Concavity between exact solutions for a linear rotor in an axial field

(a) A linear rotor has H = L² + V with V = −(11/3) cos θ − (1/4) cos²θ, in units of its rotational constant. E₀ is its lowest energy with L_z = 2. Enclose E₀ using nearby potentials whose lowest states are known in closed form.
(b) As in (a), with V = −(22/3) cos θ − cos²θ.
(c) As in (a), with V = −11 cos θ − (9/4) cos²θ.

Bounds, including those on roots, are rounded outwards (lower ones down, upper ones up). Gaps and percentages come from the rounded numbers as printed.

(a) Writing ψ = f(θ) sin²θ e^(2iϕ) turns H into −∇² + V on f, where ∇²f = f″ + 5f′ cot θ, with weight sin⁵θ, and V gains the constant 6. With c = cos θ ∈ [−1, 1] and the constant 6 included, V = −c²/4 − 11c/3 + 6.

Let λ be the coefficient of c in V, here −11/3. The lowest level E(λ) is a minimum of linear functions, so it is concave. With φ = e^(c/2),
  Hφ = [(λ + 3)c + 23/4]φ
  H(cφ) = [(λ + 4)c² + 47c/4 − 1]φ
  H(c²φ) = [(λ + 5)c³ + 79c²/4 − 2c − 2]φ
At λ = −N − 3, H keeps polynomials of degree N in c, times φ. The N + 1 eigenfunctions so found have at most N nodes in 0 < θ < π, so they are the lowest.

N = 0, λ = −3: E = 23/4.

N = 1, λ = −4: the matrix [[23/4, −1], [−1, 47/4]] has the characteristic polynomial E² − 35E/2 + 1065/16, with lowest root 35/4 − √10, between 5.5877 and 5.5878.

N = 2, λ = −5: the matrix [[23/4, −1, −2], [−2, 47/4, −2], [0, −1, 79/4]] has the characteristic polynomial E³ − 149E²/4 + 6547E/16 − 81879/64, with lowest root between 5.384 and 5.3841.

The chord from N = 0 to 1 lies under the curve, so E₀ ≥ (1/3)(5.75) + (2/3)(5.5877) ≥ 5.6418. The chord from N = 2 to 1, continued, lies over it: E₀ ≤ (4/3)(5.5878) − (1/3)(5.384) ≤ 5.6558.

A trial state does better. Take f = 1 + 3c/5 + c²/5, so that f′ = (−2c/5 − 3/5) sin θ. Averaging over the normalized measure, ⟨cⁿ⁺²⟩/⟨cⁿ⟩ = (n + 1)/(n + 7) and odd moments vanish, so ⟨c²⟩ = 1/7, ⟨c⁴⟩ = 1/21 and ⟨c⁶⟩ = 5/231. Then
  norm = ⟨c⁴/25 + 6c³/25 + 19c²/25 + 6c/5 + 1⟩ = 1/525 + 19/175 + 1 = 583/525
  kinetic = ⟨−4c⁴/25 − 12c³/25 − c²/5 + 12c/25 + 9/25⟩ = −4/525 − 1/35 + 9/25 = 34/105
  potential = ⟨−c⁶/100 − 31c⁵/150 − 83c⁴/100 − 247c³/150 − 9c²/100 + 53c/15 + 6⟩ = −1/4620 − 83/2100 − 9/700 + 6 = 9159/1540
and E₀ ≤ (34/105 + 9159/1540)/(583/525) < 5.64732.

So 5.64180 ≤ E₀ ≤ 5.64732, a gap of 0.058% of the height above the bottom of the well (9.56). Numerically (uncertified) E₀ ≈ 5.646554. On the same scale the lower bound misses it by 0.050%, and the upper bounds 5.65580 and 5.64732 by 0.097% and 0.0080%.

(b) With c = cos θ ∈ [−1, 1] and the constant 6 included, V = −c² − 22c/3 + 6.

Let λ be the coefficient of c in V, here −22/3. With φ = e^c,
  Hφ = [(λ + 6)c + 5]φ
  H(cφ) = [(λ + 8)c² + 11c − 2]φ
  H(c²φ) = [(λ + 10)c³ + 19c² − 4c − 2]φ
At λ = −2N − 6, H keeps polynomials of degree N in c, times φ.

N = 0, λ = −6: E = 5.

N = 1, λ = −8: the matrix [[5, −2], [−2, 11]] has the characteristic polynomial E² − 16E + 51, with lowest root 8 − √13, between 4.3944 and 4.3945.

N = 2, λ = −10: the matrix [[5, −2, −2], [−4, 11, −4], [0, −2, 19]] has the characteristic polynomial E³ − 35E² + 343E − 837, with lowest root between 3.6713 and 3.6714.

The chord from N = 0 to 1 lies under the curve, so E₀ ≥ (1/3)(5) + (2/3)(4.3944) ≥ 4.5962. The chord from N = 2 to 1, continued, lies over it: E₀ ≤ (4/3)(4.3945) − (1/3)(3.6713) ≤ 4.6356.

A trial state does better. Take f = 1 + 4c/3 + 2c²/3, so that f′ = (−4c/3 − 4/3) sin θ. Averaging over the normalized measure, ⟨cⁿ⁺²⟩/⟨cⁿ⟩ = (n + 1)/(n + 7) and odd moments vanish, so ⟨c²⟩ = 1/7, ⟨c⁴⟩ = 1/21 and ⟨c⁶⟩ = 5/231. Then
  norm = ⟨4c⁴/9 + 16c³/9 + 28c²/9 + 8c/3 + 1⟩ = 4/189 + 4/9 + 1 = 277/189
  kinetic = ⟨−16c⁴/9 − 32c³/9 + 32c/9 + 16/9⟩ = −16/189 + 16/9 = 320/189
  potential = ⟨−4c⁶/9 − 136c⁵/27 − 364c⁴/27 − 400c³/27 − 17c²/9 + 26c/3 + 6⟩ = −20/2079 − 52/81 − 17/63 + 6 = 4525/891
and E₀ ≤ (320/189 + 4525/891)/(277/189) = 42235/9141 < 4.6204.

So 4.5962 ≤ E₀ ≤ 4.6204, a gap of 0.19% of the height above the bottom of the well (12.9). Numerically (uncertified) E₀ ≈ 4.61055. On the same scale the lower bound misses it by 0.11%, and the upper bounds 4.6356 and 4.6204 by 0.19% and 0.076%.

(c) With c = cos θ ∈ [−1, 1] and the constant 6 included, V = −9c²/4 − 11c + 6.

Let λ be the coefficient of c in V, here −11. With φ = e^(3c/2),
  Hφ = [(λ + 9)c + 15/4]φ
  H(cφ) = [(λ + 12)c² + 39c/4 − 3]φ
  H(c²φ) = [(λ + 15)c³ + 71c²/4 − 6c − 2]φ
At λ = −3N − 9, H keeps polynomials of degree N in c, times φ.

N = 0, λ = −9: E = 15/4.

N = 1, λ = −12: the matrix [[15/4, −3], [−3, 39/4]] has the characteristic polynomial E² − 27E/2 + 441/16, with lowest root 27/4 − 3√2, between 2.5073 and 2.5074.

N = 2, λ = −15: the matrix [[15/4, −3, −2], [−6, 39/4, −6], [0, −3, 71/4]] has the characteristic polynomial E³ − 125E²/4 + 3843E/16 − 14463/64, with lowest root between 1.09 and 1.0901.

The chord from N = 0 to 1 lies under the curve, so E₀ ≥ (1/3)(3.75) + (2/3)(2.5073) ≥ 2.9215. The chord from N = 2 to 1, continued, lies over it: E₀ ≤ (4/3)(2.5074) − (1/3)(1.09) ≤ 2.9799.

A rough trial state does no better. Take f = 1 + 2c + 5c²/3, so that f′ = (−10c/3 − 2) sin θ. Averaging over the normalized measure, ⟨cⁿ⁺²⟩/⟨cⁿ⟩ = (n + 1)/(n + 7) and odd moments vanish, so ⟨c²⟩ = 1/7, ⟨c⁴⟩ = 1/21 and ⟨c⁶⟩ = 5/231. Then
  norm = ⟨25c⁴/9 + 20c³/3 + 22c²/3 + 4c + 1⟩ = 25/189 + 22/21 + 1 = 412/189
  kinetic = ⟨−100c⁴/9 − 40c³/3 + 64c²/9 + 40c/3 + 4⟩ = −100/189 + 64/63 + 4 = 848/189
  potential = ⟨−25c⁶/4 − 410c⁵/9 − 439c⁴/6 − 149c³/3 − 9c²/4 + 13c + 6⟩ = −125/924 − 439/126 − 9/28 + 6 = 1427/693
and E₀ ≤ (848/189 + 1427/693)/(412/189) = 13609/4532 < 3.0029.

So 2.9215 ≤ E₀ ≤ 2.9799, a gap of 0.36% of the height above the bottom of the well (16.2). Numerically (uncertified) E₀ ≈ 2.94361. On the same scale the lower bound misses it by 0.14%, and the upper bounds 2.9799 and 3.0029 by 0.22% and 0.37%.